How much charge puts BBe⁸⁺'s 2pπ level at −8?

An electron in ℝ³ has H = −½Δ − λ(5/r_A + 4/r_B) in atomic units, with A and B fixed 0.25 apart. 2pπ is the lowest level with axial angular momentum 1. We enclose the coupling λ at which its energy is −8.

Bounds are rounded outwards (lower ones down, upper ones up), and the denominator ⟨P·WP⟩ is rounded down. Gaps come from the printed bounds.

Put ξ = (r_A+r_B)/0.25, η = (r_B−r_A)/0.25 and ψ = (x+iy)e^(−0.5ξ)P(ξ,η), with AB along z. Times 2r_Ar_B, the equation becomes LP = λWP, with W = 2.25ξ + 0.25η ≥ 2 and
LP = −(ξ²−1)(P_ξξ − P_ξ) − 4ξ(P_ξ − 0.5P) − (1−η²)(P_ηη − 0.25P) + 4ηP_η.
L is symmetric for the weight [(ξ²−1)(1−η²)]e^(−ξ), under which ξ and η are independent, with ⟨ξ⟩ = 7/2, ⟨ξ²⟩ = 15, ⟨ξ³⟩ = 155/2, ⟨ξ⁴⟩ = 473, ⟨η²⟩ = 1/5, ⟨η⁴⟩ = 3/35, ⟨η⁶⟩ = 1/21 and ⟨η⁸⟩ = 1/33.

λ is the lowest eigenvalue of this problem, and Temple's bound needs a floor ρ under the second. The values of 1/λ are the eigenvalues of the attraction relative to −½Δ + 8. For one charge Z they are (1/4)Z times 1/2 (once), 1/3, 1/4, …, from hydrogen's levels at m = 1. By Weyl's inequality, the sum's second is at most A's second plus B's first. So 1/λ₂ ≤ (5/4)(1/3) + (1)(1/2), and ρ = 12/11 will do. Adding the two top ones already gives λ ≥ 8/9.

L acts as
L(1) = 0.25 + 2ξ − 0.25η²,
L(η) = 4.25η + 2ξη − 0.25η³,
L(ξ) = −1 − 3.75ξ + 3ξ² − 0.25ξη²,
L(η²) = −2 + 10.25η² + 2ξη² − 0.25η⁴,
so P = 100 + ξ + 6η + 3η² has LP = 18 + 196.25ξ + 25.5η + 3ξ² + 12ξη + 5.75η² + 5.75ξη² − 1.5η³ − 0.75η⁴ and WP = 225ξ + 25η + 2.25ξ² + 13.75ξη + 1.5η² + 6.75ξη² + 0.75η³.
Then ⟨P·LP⟩/⟨P·WP⟩ ≈ 79295.571/86785.521, the mean, is between 0.913695 and 0.913696, so λ ≤ 0.913696. The residual f = LP − 0.91WP is
18 − 8.5ξ + 2.75η + 0.9525ξ² − 0.5125ξη + 4.385η² − 0.3925ξη² − 2.1825η³ − 0.75η⁴.
Averaged over η, f² is about 355.32 − 323.28ξ + 109.49ξ² − 16.342ξ³ + 0.90726ξ⁴, and its exact coefficients give ⟨f²⟩ ≤ 28.8. The variance is at most ⟨f²/W⟩/⟨P·WP⟩, and W ≥ 2 puts that under 28.8/(2×86785.521) ≤ 0.000166. Temple's bound, mean − variance/(ρ − mean), is λ ≥ 0.913695 − 0.000166/(12/11 − 0.913696) ≥ 0.91275.

Goerisch's device recovers what W ≥ 2 wastes: for any polynomial w, ⟨f²/W⟩ ≤ 2⟨fw⟩ − ⟨Ww²⟩ + ⟨(f−Ww)²⟩/2. From 14.4 at w = 0, the best w of degrees (0,1) in ξ and η gives 11.6 (λ ≥ 0.912940), (1,2) gives 9.80 (λ ≥ 0.913057), (1,4) gives 9.78 (λ ≥ 0.913059), (2,6) gives 6.17 (λ ≥ 0.913293) and (4,8) gives 4.65 (λ ≥ 0.913392).

At w = 0, dropping any term but the 100 from 100 + ξ + 6η + 3η² leaves [0.9093, 0.9141] without 6η, [0.9113, 0.9140] without ξ and [0.9116, 0.9138] without 3η².

Lehmann's method maximizes Temple's bound over all P of given degrees in ξ and η, still with ρ = 12/11. The small w has the same degrees as P, and the large w, which the gap refers to, one more in ξ and two more in η. Each row raises whichever degree turns out to help more.
degrees | λ ≥ (small w) | λ ≥ (large w) | λ ≤ | gap/λ | time
(0,0) | 0.9070 | 0.9113 | 0.9143 | 0.33% | 2 ms
(0,1) | 0.9104 | 0.9123 | 0.9140 | 0.19% | 3 ms
(1,1) | 0.91211 | 0.91308 | 0.91374 | 0.072% | 6 ms
(1,2) | 0.91317 | 0.91339 | 0.91370 | 0.034% | 10 ms
(2,2) | 0.913518 | 0.913577 | 0.913669 | 0.010% | 20 ms
(3,2) | 0.913612 | 0.913631 | 0.913665 | 0.0037% | 40 ms
(4,2) | 0.913643 | 0.913650 | 0.913664 | 0.0015% | 60 ms
(5,2) | 0.9136538 | 0.9136573 | 0.9136629 | 0.00061% | 80 ms

By scaling, charges 5 and 4 at the distance 0.25λ have the energy (−8)/λ². By the virial theorem, distance times energy falls as they part, so BBe⁸⁺ at 0.25 has 2pπ below (−8)/0.913663 ≤ −8.755.